Twelve impenetrable particles of unequal masses

Point particles of masses 1, 4, 1, 4, 4, 1, 1, 1, 4, 1, 4 and 4 keep that order in a hard box of length 1. H = −Σ(1/mᵢ)∂ᵢ², and ψ vanishes at every contact, so this is a billiard in a 12-simplex. Bound its ground energy E, in units of π².

Bounds are rounded outwards (lower ones down, upper ones up). Percentages come from the printed bounds.

Equal masses m are free fermions with E = 650/m, and adding mass lowers E, so 325/2 ≤ E ≤ 650.

Let s₀, …, s₁₂ be the gaps. Their product φ is positive, and its local energy Hφ/φ, whose minimum is a lower bound (Barta), is 2/(s₀s₁) + 1/(2s₁s₂) + 2/(s₂s₃) + 1/(2s₃s₄) + 1/(2s₄s₅) + 2/(s₅s₆) + 2/(s₆s₇) + 2/(s₇s₈) + 1/(2s₈s₉) + 2/(s₉s₁₀) + 1/(2s₁₀s₁₁) + 1/(2s₁₁s₁₂). Apply AM–GM with the weights (8, 2, 7, 3, 3, 6, 5, 6, 2, 7, 2, 5)/56. The resulting monomial is least at s = (8, 10, 9, 10, 6, 9, 11, 11, 8, 9, 9, 7, 5)/112, so π²E ≥ 8×56³/(5¹⁰·6¹⁸·7²¹·8³⁰·9³⁶·10²⁰·11²²·12⁶·20⁵)^(1/56), or E ≥ 232.3.

Dropping the kinetic energy of every (k + 1)-th particle turns it into a wall that may stand anywhere. A block between walls costs e/length², and by Hölder the blocks together cost at least (Σ∛e)³. Unequal blocks are triangles and tetrahedra, certified by finite elements. Their e and all cube roots are rounded down.

k | frozen particles | blocks' masses and e | cost
1 | 1, 3, 5, 7, 9, 11 | (4) 1/4; (4) 1/4; (1) 1; (1) 1; (1) 1; (4) 1/4 | (0.629 + 0.629 + 1 + 1 + 1 + 0.629)³ ≥ 116.7
1 | 2, 4, 6, 8, 10, 12 | (1) 1; (1) 1; (4) 1/4; (1) 1; (4) 1/4; (4) 1/4 | (1 + 1 + 0.629 + 1 + 0.629 + 0.629)³ ≥ 116.7
2 | 1, 4, 7, 10 | (4, 1) 2.812; (4, 1) 2.812; (1, 4) 2.812; (4, 4) 5/4 | (1.411 + 1.411 + 1.411 + 1.077)³ ≥ 149.7
2 | 2, 5, 8, 11 | (1) 1; (1, 4) 2.812; (1, 1) 5; (4, 1) 2.812; (4) 1/4 | (1 + 1.411 + 1.709 + 1.411 + 0.629)³ ≥ 233.7
2 | 3, 6, 9, 12 | (1, 4) 2.812; (4, 4) 5/4; (1, 1) 5; (1, 4) 2.812 | (1.411 + 1.077 + 1.709 + 1.411)³ ≥ 176.3
3 | 1, 5, 9 | (4, 1, 4) 6.027; (1, 1, 1) 14; (1, 4, 4) 6.327 | (1.819 + 2.410 + 1.849)³ ≥ 224.5
3 | 2, 6, 10 | (1) 1; (1, 4, 4) 6.327; (1, 1, 4) 9.474; (4, 4) 5/4 | (1 + 1.849 + 2.115 + 1.077)³ ≥ 220.4
3 | 3, 7, 11 | (1, 4) 2.812; (4, 4, 1) 6.327; (1, 4, 1) 10.34; (4) 1/4 | (1.411 + 1.849 + 2.178 + 0.629)³ ≥ 223.3
3 | 4, 8, 12 | (1, 4, 1) 10.34; (4, 1, 1) 9.474; (4, 1, 4) 6.027 | (2.178 + 2.115 + 1.819)³ ≥ 228.3

Each particle moves in k of its k + 1 rows, so E ≥ 116.7 + 116.7 ≥ 233.4, E ≥ (149.7 + 233.7 + 176.3)/2 ≥ 279.8 and E ≥ (224.5 + 220.4 + 223.3 + 228.3)/3 ≥ 298.8. From above, try Πsᵃ, with a power a for each gap.

gap | adjacent Σ1/m | a | Σ(1/m)/(2a − 1) | mean s
s₀ | 1 | 3/2 | 1/2 | 4/51 = 0.078
s₁ | 1 + 1/4 = 5/4 | 3/2 | 5/8 | 4/51 = 0.078
s₂ | 1/4 + 1 = 5/4 | 3/2 | 5/8 | 4/51 = 0.078
s₃ | 1 + 1/4 = 5/4 | 3/2 | 5/8 | 4/51 = 0.078
s₄ | 1/4 + 1/4 = 1/2 | 5/4 | 1/3 | 3.5/51 = 0.069
s₅ | 1/4 + 1 = 5/4 | 3/2 | 5/8 | 4/51 = 0.078
s₆ | 1 + 1 = 2 | 7/4 | 4/5 | 4.5/51 = 0.088
s₇ | 1 + 1 = 2 | 7/4 | 4/5 | 4.5/51 = 0.088
s₈ | 1 + 1/4 = 5/4 | 3/2 | 5/8 | 4/51 = 0.078
s₉ | 1/4 + 1 = 5/4 | 3/2 | 5/8 | 4/51 = 0.078
s₁₀ | 1 + 1/4 = 5/4 | 3/2 | 5/8 | 4/51 = 0.078
s₁₁ | 1/4 + 1/4 = 1/2 | 5/4 | 1/3 | 3.5/51 = 0.069
s₁₂ | 1/4 | 1 | 1/4 | 3/51 = 0.059

With Σ(2a + 1) = 51 and the fourth column's sum, Dirichlet's integral gives π²E ≤ 50×49×(887/120)/4. A polynomial factor improves on it:

degree | terms | E ≤ | excess over 298.8 | time
0 | 1 | 458.8 | 54% | 10 ms
1 | 13 | 448.9 | 50% | 10 ms
2 | 91 | 416.3 | 39% | 30 ms
3 | 455 | 404.7 | 35% | 0.5 s

So 298.8 ≤ E ≤ 404.7, where the lower bound is that of k = 3. The last trial state has the mean gaps (0.074, 0.080, 0.080, 0.080, 0.061, 0.081, 0.095, 0.096, 0.082, 0.080, 0.080, 0.061, 0.050).